5 particles with the Yukawa repulsion exp(−5r)/r in a periodic 3D cell

5 identical classical particles lie in a periodic cell of volume 5, which is a cube. They and their images interact by v(r) = exp(−5r)/r. Enclose e₀, the least value of the energy per particle e.

Bounds, including those on the frustration, are rounded outwards (lower ones down, upper ones up). Gaps come from the printed bounds.

The edges are 1.71, 1.71, 1.71, and the wave exp(2πik·x) with indices (n₁ n₂ n₃) has k² = q/2.924, where q = n₁² + n₂² + n₃². Take Ewald's split v = s + w with s = ∫ exp(−τr²) exp(−6.25/τ) dτ/√(πτ) over τ > π, and let a hat denote the Fourier transform. Then e = b + ½ Σ s(r) + ½ Σ m ŵ(k). The first sum is over a particle's partners and images, averaged over particles, and the second over k ≠ 0, with m = |Σ exp(2πik·x)|²/25. The constant is b = [ŵ(0) − w(0)]/2 = 0.01279. Both sums are nonnegative, so e₀ ≥ 0.0127.

A Bravais lattice fits if its reciprocal basis has integer indices with determinant ±5. The best found are:
basis | q | first three r (partners) | ½ Σ s | ½ Σ m ŵ | e, at most
(1 0 1) (1 −1 −1) (1 2 0) | 2, 3, 5 | 0.838 (2), 1.026 (2), 1.134 (2) | 0.0132 | 0.0053 | 0.0313
(1 0 0) (0 1 2) (0 2 −1) | 1, 5, 5 | 0.765 (4), 1.081 (4), 1.529 (4) | 0.0384 | 0.0158 | 0.0670
(1 0 1) (0 1 1) (1 2 −2) | 2, 2, 9 | 0.592 (2), 1.185 (2), 1.41 (6) | 0.0696 | 0.0117 | 0.0941
(1 0 0) (0 1 1) (0 3 −2) | 1, 2, 13 | 0.484 (2), 0.967 (2), 1.233 (4) | 0.164 | 0.022 | 0.199
The best of 304 numerical descents is lower by 0.0052. Its fractional coordinates are about (0 0 0), (0.09 0.33 0.44), (0.33 0.56 0.91), (0.56 0.09 0.67), (0.66 0.66 0.34). A particle's nearest partners average 2.4 at 0.95, 1.2 at 0.98, 0.4 at 1.01, 1.2 at 1.07, 2.4 at 1.13 and 2.4 at 1.38, and its verified energy gives e₀ ≤ 0.0261.

Following Delsarte and Yudin, move a function g(x) = Σ g_k cos(2πk·x)/5 from the first sum to the second. Both stay nonnegative if g lies below s summed over images and g_k ≥ −ŵ(k), and the bound rises by [g₀ − g(0)]/2. Linear programs find g, and Taylor bounds on boxes prove the inequality. Gaps are relative to the 0.0133 between b and the upper bound. Unused waves have g_k = 0, so their ½ Σ m ŵ is dropped, which is listed for the best trial on the same scale. The relaxed (dual) optimum can give an unused wave an impossible m ≤ −0.002, and the first with k² < 5.5 is named.
q up to | waves | lower bound | gap | dropped | violated | seconds
1 | 6 | 0.0182 | 59% | 32% | m(1 1 0) = −0.067 | 0.2
2 | 18 | 0.0192 | 52% | 15% | m(2 2 1) = −0.0031 | 0.1
3 | 26 | 0.0217 | 33% | 3.9% | m(2 2 1) = −0.0026 | 0.07
6 | 80 | 0.0223 | 29% | under 0.1% | m(2 2 1) = −0.0036 | 0.08
10 | 146 | 0.0224 | 28% | under 0.1% | – | 0.09
14 | 250 | no gain | – | under 0.1% | – | 0.1
So 0.0224 ≤ e₀ ≤ 0.0261.

Some waves of the best certificate, with m averaged over those related by symmetry (uncertified; 0 means zero within the solvers' tolerance):
indices | number | q | k | ŵ | ŵ + g_k | m, relaxed | m, trial
(1 0 0) | 6 | 1 | 0.585 | 0.0152 | 0.0242 | 0 | 0.0023
(1 1 0) | 12 | 2 | 0.827 | 0.00385 | 0.00411 | 0 | 0.094
(1 1 1) | 8 | 3 | 1.013 | 0.00104 | 0 | 0.60 | 0.36
(2 0 0) | 6 | 4 | 1.170 | 0.000296 | 0 | 0.51 | 0.17
(2 1 0) | 24 | 5 | 1.308 | 8.63×10⁻⁵ | 0 | 0.14 | 0.28
(2 1 1) | 24 | 6 | 1.432 | 2.57×10⁻⁵ | 0 | 0.22 | 0.26
(2 2 0) | 12 | 8 | 1.654 | 2.39×10⁻⁶ | 0 | 0.29 | 0.092
(2 2 1) | 24 | 9 | 1.754 | 7.41×10⁻⁷ | 5.8×10⁻⁶ | 0 | 0.063
(3 0 0) | 6 | 9 | 1.754 | 7.41×10⁻⁷ | 0 | 0.28 | 0.24
Over all waves, and from unrounded values, the trial's ½ Σ (ŵ + g_k) m is 68% of the gap, with 63% from (1 1 0), and its pairs' s − g is the rest.

The infinite fcc crystal has e = 0.02063. This cell provably frustrates it, by between 0.0017 and 0.0055 per particle.